Gap of a valence-bond solid of spins 3/2 and 1

An infinite chain repeats the sites A, B, C, D, E, of spins 3/2, 1, 1, 1, 3/2. H = Σhᵢ has P(5/2) on AB, P(2) on BC, P(2) on CD, P(5/2) on DE and P(2) + 2P(3) on EA, where P(J) projects two neighbours on total spin J. Bound the bulk gap Δ.

All bounds are rounded outwards (lower ones down, upper ones up). The percentage width comes from the printed bounds, as does the percentage after “at least”, which is rounded down.

The ground state Ω has n = 1, 1, 1, 1, 2 spin-½ singlets on AB, BC, CD, DE, EA, which caps J at 3/2, 1, 1, 3/2, 1, and is unique by the AKLT argument. With x = Sᵢ·Sᵢ₊₁:
AB, DE: J = 1/2, 3/2, 5/2 has x = −5/2, −1, 3/2, so h = (2x + 5)(x + 1)/20
BC, CD: J = 0, 1, 2 has x = −2, −1, 1, so h = (x + 2)(x + 1)/6
EA: J = 0, 1, 2, 3 has x = −15/4, −11/4, −3/4, 9/4, so h = −(4x + 15)(4x + 11)(4x − 17)/1920

Upper bounds. The single mode ΣuᵢSᵢᶻΩ is orthogonal to Ω. Sᵢᶻ raises a bond's total spin J by at most 1, so the bond costs K|uᵢ − uᵢ₊₁|², with K the product of the top J's probability, the mean squared matrix element and the first penalty. Correlations are ⟨SᵢᶻSⱼᶻ⟩ = (Sᵢ+1)(Sⱼ+1)/3 times −n/(n+2) for each bond between.
bond | J: probability | squared element | K | −n/(n+2)
AB | 1/2: 4/9, 3/2: 5/9 | 3/2 → 5/2: 3/10 | 1/6 | −1/3
BC | 0: 1/3, 1: 2/3 | 1 → 2: 5/18 | 5/27 | −1/3
CD | 0: 1/3, 1: 2/3 | 1 → 2: 5/18 | 5/27 | −1/3
DE | 1/2: 4/9, 3/2: 5/9 | 3/2 → 5/2: 3/10 | 1/6 | −1/3
EA | 0: 3/8, 1: 5/8 | 1 → 2: 2/3 | 5/12 | −1/2
For uᵢ = (−1)ⁱ a cell has energy 121/27 and squared norm 6728/483, so Δ ≤ 0.322. Multiplying uᵢ by 1, 2, 0, 2, 1 on A, B, C, D, E changes these to 166/27 and 9374/483, so Δ ≤ 0.317. Optimizing a plane wave that alters Ω's matrix-product tensors on 1, 2, 3, 4 sites (13, 42, 124, 372 parameters, 0.4 s) gives Δ ≤ 0.317, 0.2925, 0.29169, 0.29162 at a phase per cell of π. On 3 sites, waves with Sᶻ = 0, 1, 2 give 0.29169, 0.29169, 0.718.

On three sites the penalized spins of the two bonds overlap by 6j symbols. The lowest sectors of h₁ + h₂ with several states in which both bonds can be penalized:
sites | total spin | bond spins | overlaps | least nonzero level
ABC | 3/2 | 5/2 × 2 | [[√5/10]] | 20E² − 40E + 19 = 0, E = (10 − √5)/10
ABC | 5/2 | 5/2 × 2 | [[√30/10]] | 10E² − 20E + 7 = 0, E = (10 − √30)/10
BCD | 1 | 2 × 2 | [[1/6]] | 5/6
BCD | 2 | 2 × 2 | [[1/2]] | 1/2
DEA | 1 | 5/2 × 2 | [[√5/10]] | 20E² − 40E + 19 = 0, E = (10 − √5)/10
DEA | 2 | 5/2 × 2,3 | [[√35/10,√2/10]] | 100E³ − 400E² + 461E − 126 = 0, E = 0.3958
DEA | 3 | 5/2 × 2,3 | [[2√5/5,√5/5]] | 5E² − 20E + 19 = 0, E = (10 − √5)/5
CDE has the same least levels as ABC.
EAB has the same least levels as DEA.
Over all sectors, listed or not, the nonzero levels are at least 0.4522 on ABC and CDE; 1/2 on BCD; 0.3957 on DEA and EAB. As H² ≥ Σ(hᵢ + hᵢ₊₁)² − Σhᵢ², and h² is at most its largest weight times h, H² ≥ γH holds with γ, set by EA, equal to 0.3957 + 0.3957 − 2, which is not positive.

Lower bounds. Let εₘ be the least nonzero level of m consecutive terms with open ends. Terms more than 1 apart commute, so their products are ≥ 0, and ‖h‖ ≤ 2. Squaring the block and adding its translates, as Knabe did, then gives Δ ≥ (mεₘ − 2)/(m − 1), which no length below makes positive. Gosset and Mozgunov's weights j(m + 1 − j) on the terms give (28/27)(ε₆ − 3/14) at m = 6. More flexibly, a semidefinite program makes Σᵢⱼhᵢhⱼ/(m − |i − j|) − γΣhᵢ/m + Y⊗1 − 1⊗Y ≥ 0 on the block, where Y acts on the excited states of m − 1 terms, within each total spin. Over all translates Y cancels and only distant products are missing, so H² ≥ γH and Δ ≥ γ.
m | largest matrix | εₘ ≥ | its total spin and sites | Gosset–Mozgunov | unknowns in Y | γ | seconds
2 | 3 | 0.3957 | 2, DEA | none | 6 | fails (≈ −0.13) | 0.04
3 | 8 | 0.3398 | 2, DEAB | none | 49 | 0.231 | 0.2
4 | 21 | 0.3259 | 2, CDEAB | none | 382 | 0.2885 | 0.5
5 | 66 | 0.3234 | 2, CDEABC | 0.0412 | 3099 | 0.29107 | 8
6 | 220 | 0.3180 | 2, BCDEABC | 0.107 | – | not run | 0.5

What mattered at m = 4. Each version of that inequality is limited by a worst block state (uncertified), whose products at distance 0, 1, … add up to about the best γ, in units of its energy. With Y = 0 it has 16, 34, 34, 16% of its energy on successive terms (averaged over degenerate states), whereas Y forces equal shares, on average over where the block starts.
version | % of its energy in the leading parts of h | products by distance | γ
Y = 0 | EA(2): 40, AB(5/2): 25, DE(5/2): 25, BC(2): 5, the rest: 5 | 1.004, −0.953, 0.085, 0.001 | 0.136
no products beyond distance 1 | EA(2): 28, AB(5/2): 23, DE(5/2): 23, BC(2): 13, the rest: 13 | 1.005, −0.903 | 0.102
full | EA(2): 28, AB(5/2): 22, DE(5/2): 22, BC(2): 14, the rest: 14 | 1.002, −0.790, 0.076, 0.001 | 0.2885

So 0.29107 ≤ Δ ≤ 0.29162, a width of 0.19% of the upper bound. The bound from the best explicit u above is too high by at least 8.7%.